A moment bootstrap for the extended Hubbard model on a two-dimensional net with hexagons, 8-rings and four sites per cell at n = 1

Spin-½ electrons move on an infinite two-dimensional lattice with sites A, B, C and D in each cell. Each cell's bonds, with the far end's cell offset in brackets, are of three types:
  α: A–B, A–D
  β: C–D, B–C(1,1)
  γ: B–D(1,0), D–B(1,0)
Coordination numbers are 2 for A and C, and 4 for B and D.

  H = Σ_bonds [−t T_ij + V q_i q_j] + Σ_sites (U/2) q_i²,

with T_ij = Σ_σ (c†_iσ c_jσ + h.c.) and q_i = n_i − 1. Here t = 1, V = 1 and U = 4. There is n = 1 electron per site, and e is the ground-state energy per site. Which families of operators raise the lower bound on e most?

Bounds on e are rounded outwards (lower ones down, upper ones up). Gaps and percentages come from the rounded bounds.

For any operators O_a, the matrix ⟨O_a† O_b⟩ is positive semidefinite. The expectation values (moments) of a ground state averaged over the symmetries of H, particle–hole included, obey this. So the least energy of all symmetric moments that do, and that have the given density, is a lower bound, which a sum of squares certifies. Sites are named by position, so B10 is site B of cell (1,0). The equations of motion
  [c↑(A00), H] = 4(n↓(A00) − ½) c↑(A00) − [c↑(B00) + c↑(D00)] + [q(B00) + q(D00)] c↑(A00),
  [c↑(B10), H] = −[c↑(D00) + c↑(A10) + c↑(D20) + c↑(C21)] + 4(n↓(B10) − ½) c↑(B10) + [q(D00) + q(A10) + q(D20) + q(C21)] c↑(B10),
  [c↑(C11), H] = −[c↑(B00) + c↑(D11)] + 4(n↓(C11) − ½) c↑(C11) + [q(B00) + q(D11)] c↑(C11)
suggest which O to try.

Positive density matrices on single bonds, kept throughout, give e ≥ −2.7604. At that optimum the amplitudes g = ⟨c†_i↑ c_j↑⟩ around site B have Σg² = 4 × 0.4983² ≈ 0.993, above Pauli's limit ⟨n↑⟩(1 − ⟨n↑⟩) = 0.500 × 0.500 ≈ 0.250. Operators are taken from windows: those of radius 0 to 2, counted in bonds, around the sites B00 D10 hold 2, 8 and 18 sites. Taking as O every c_i and c†_i in the largest window gives −1.5129. That optimum has Σg² = 2 × 0.3014² + 2 × 0.1790² ≈ 0.246. The site is empty, spin up, spin down or doubly occupied with probabilities 0.0505, 0.4495, 0.4495 and 0.0505, for which Cauchy–Schwarz allows 0.4495(√0.0505 + √0.0505)² ≈ 0.091, so no state has these moments. Adding b_iσ = (2n_i,−σ − 1)c_iσ gives −1.3346. With windows of radius 0, 1 and 2 this bound is −2.7604, −1.3508 and −1.3346.

Upper bounds come from trial states. Uncorrelated sites, filled at random so as to minimize just the on-site terms, have energy 0. A Hartree–Fock state in a doubled cell (local spins up to 0.36, hardly any net spin) gives e ≤ −0.7824. Separate strips holding 8/9 of the bonds, in matrix-product states of bond dimension 120, give e ≤ −0.7710. A gap is the distance from a lower bound to −0.7824, relative to the energy 0.7824 gained over the uncorrelated sites.

Each round now tries every remaining family and keeps the best. One-site operators fill the window of radius 2, and the others that of radius 1, which has 7 bonds. Here a pair i, j is a bond; l is two bonds from i; S is the spin. Adjoints and all spin components are included. The 4-site ρ is the density matrix of the sites A00 B00 D10 C11. A ground state also has ⟨[H, O]⟩ = 0, which is tried for number-conserving O of low degree whose equation needs no new moments. Each entry is the rise of the rounded lower bound, in percent of the distance 0.5522 from −1.3346 to the upper bound, and 0 stands for anything under 0.05.
family | new moments at first | round 1 | round 2 | round 3 | round 4 | round 5 | round 6
{n_i, n_i², S_i, c†_i c_j} | 193 | 35.5 | 2.5 | 0.1 | 0.2 | 0.1 | 0
{c_i c_i, c_i c_j} | 60 | 0 | 0 | 0 | 0 | 0 | 0
q_i c_j | 94 | 48.5 | kept | kept | kept | kept | kept
S_i c_j | 106 | 23.0 | 4.3 | 2.9 | kept | kept | kept
c†_i c_j c_j | 91 | 2.2 | 2.4 | 1.3 | 1.0 | 0.4 | 0.4
S_i S_j | 26 | 0 | 0 | 0 | 0 | 0 | 0
S_i b_j | 106 | 18.8 | 2.3 | 1.9 | 1.2 | kept | kept
c†_i c_l | 120 | 0 | 0 | 0 | 0 | 0 | 0
q_i c_l | 203 | 0 | 6.7 | kept | kept | kept | kept
4-site ρ | 456 | 34.8 | 3.6 | 0.5 | 0.5 | 0.7 | kept
⟨[H, O]⟩ = 0 | 0 | no equations | 0 | 0 | 0 | 0 | 0
Once q_i c_j is in, the gain from q_i c_l grows from 0% to 6.7%. Most of what {n_i, n_i², S_i, c†_i c_j} offered in round 1 is also supplied by q_i c_j. Most of what 4-site ρ offered in round 1 is also supplied by q_i c_j.

In the ladder each row adds to those above it. The last columns are some uncertified means at one optimum. Sums and limits use their unrounded values.
added | moments | largest matrix | seconds for this solve alone | lower bound | gap | q_i² on B and D | T_ij on α | T_ij on β | T_ij on γ | S_i·S_j on β | Σg² | its Cauchy–Schwarz limit
bonds only | 21 | 4 | <0.1 | −2.7604 | 253% | 0.458 | 1.993 | 1.993 | 1.993 | −0.406 | 0.993 | 0.248
c_i | 43 | 18 | <0.1 | −1.5129 | 93% | 0.101 | 1.205 | 1.205 | 0.716 | −0.674 | 0.246 | 0.091
b_i | 93 | 36 | <0.1 | −1.3346 | 71% | 0.419 | 1.215 | 1.198 | 0.675 | −0.289 | 0.239 | 0.244
q_i c_j | 187 | 50 | <0.1 | −1.0668 | 36% | 0.386 | 1.067 | 1.069 | 0.687 | −0.322 | 0.202 | 0.237
q_i c_l | 423 | 74 | 0.2 | −1.0298 | 32% | 0.358 | 1.047 | 1.048 | 0.714 | −0.355 | 0.201 | 0.230
S_i c_j | 577 | 88 | 0.3 | −1.0138 | 30% | 0.378 | 1.051 | 1.050 | 0.723 | −0.201 | 0.203 | 0.235
S_i b_j | 760 | 102 | 0.5 | −1.0071 | 29% | 0.384 | 1.057 | 1.057 | 0.725 | −0.203 | 0.205 | 0.236
4-site ρ | 1144 | 102 | 1 | −1.0034 | 28% | 0.383 | 1.059 | 1.059 | 0.722 | −0.200 | 0.205 | 0.236
c†_i c_j c_j | 1298 | 116 | 2 | −1.0014 | 28% | 0.382 | 1.058 | 1.057 | 0.725 | −0.201 | 0.206 | 0.236
all the others at once | 1722 | 116 | 3 | −1.0002 | 28% | 0.386 | 1.061 | 1.059 | 0.729 | −0.198 | 0.207 | 0.237
A spin with four neighbours has Σ_j S_i·S_j ≥ −1.5. In the row 'q_i c_l', site B holds a spin with probability 0.642, which allows −0.963, yet the sum is −1.167. The later rows respect this to 0.01 at that site.

From the bound −1.0014 after round 6, leaving out c_i costs 0.0984; b_i costs 0.0660; q_i c_j costs 0.0487; q_i c_l costs 0.0133; S_i c_j costs 0.0122; 4-site ρ costs 0.0035; S_i b_j costs 0.0031; c†_i c_j c_j costs 0.0020.

The gap 0.2178 of the best bound splits among the terms of H by the difference of their uncertified means:
term | coefficient per site | mean in the bound | in the best trial state | part of the gap
q_i² on A | 0.5 | 0.23903 | 0.26751 | 0.0142
q_i² on B and D | 1 | 0.38611 | 0.37518 | −0.0109
q_i² on C | 0.5 | 0.23856 | 0.24490 | 0.0032
T_ij on α bonds | −0.5 | 1.06117 | 0.94070 | 0.0602
q_i q_j on α bonds | 0.5 | −0.14451 | −0.11061 | 0.0170
T_ij on β bonds | −0.5 | 1.05941 | 0.89090 | 0.0843
q_i q_j on β bonds | 0.5 | −0.14455 | −0.09921 | 0.0227
T_ij on γ bonds | −0.5 | 0.72860 | 0.72126 | 0.0037
q_i q_j on γ bonds | 0.5 | −0.11192 | −0.06503 | 0.0234

Result: −1.0002 ≤ e ≤ −0.7824, a gap of 28%.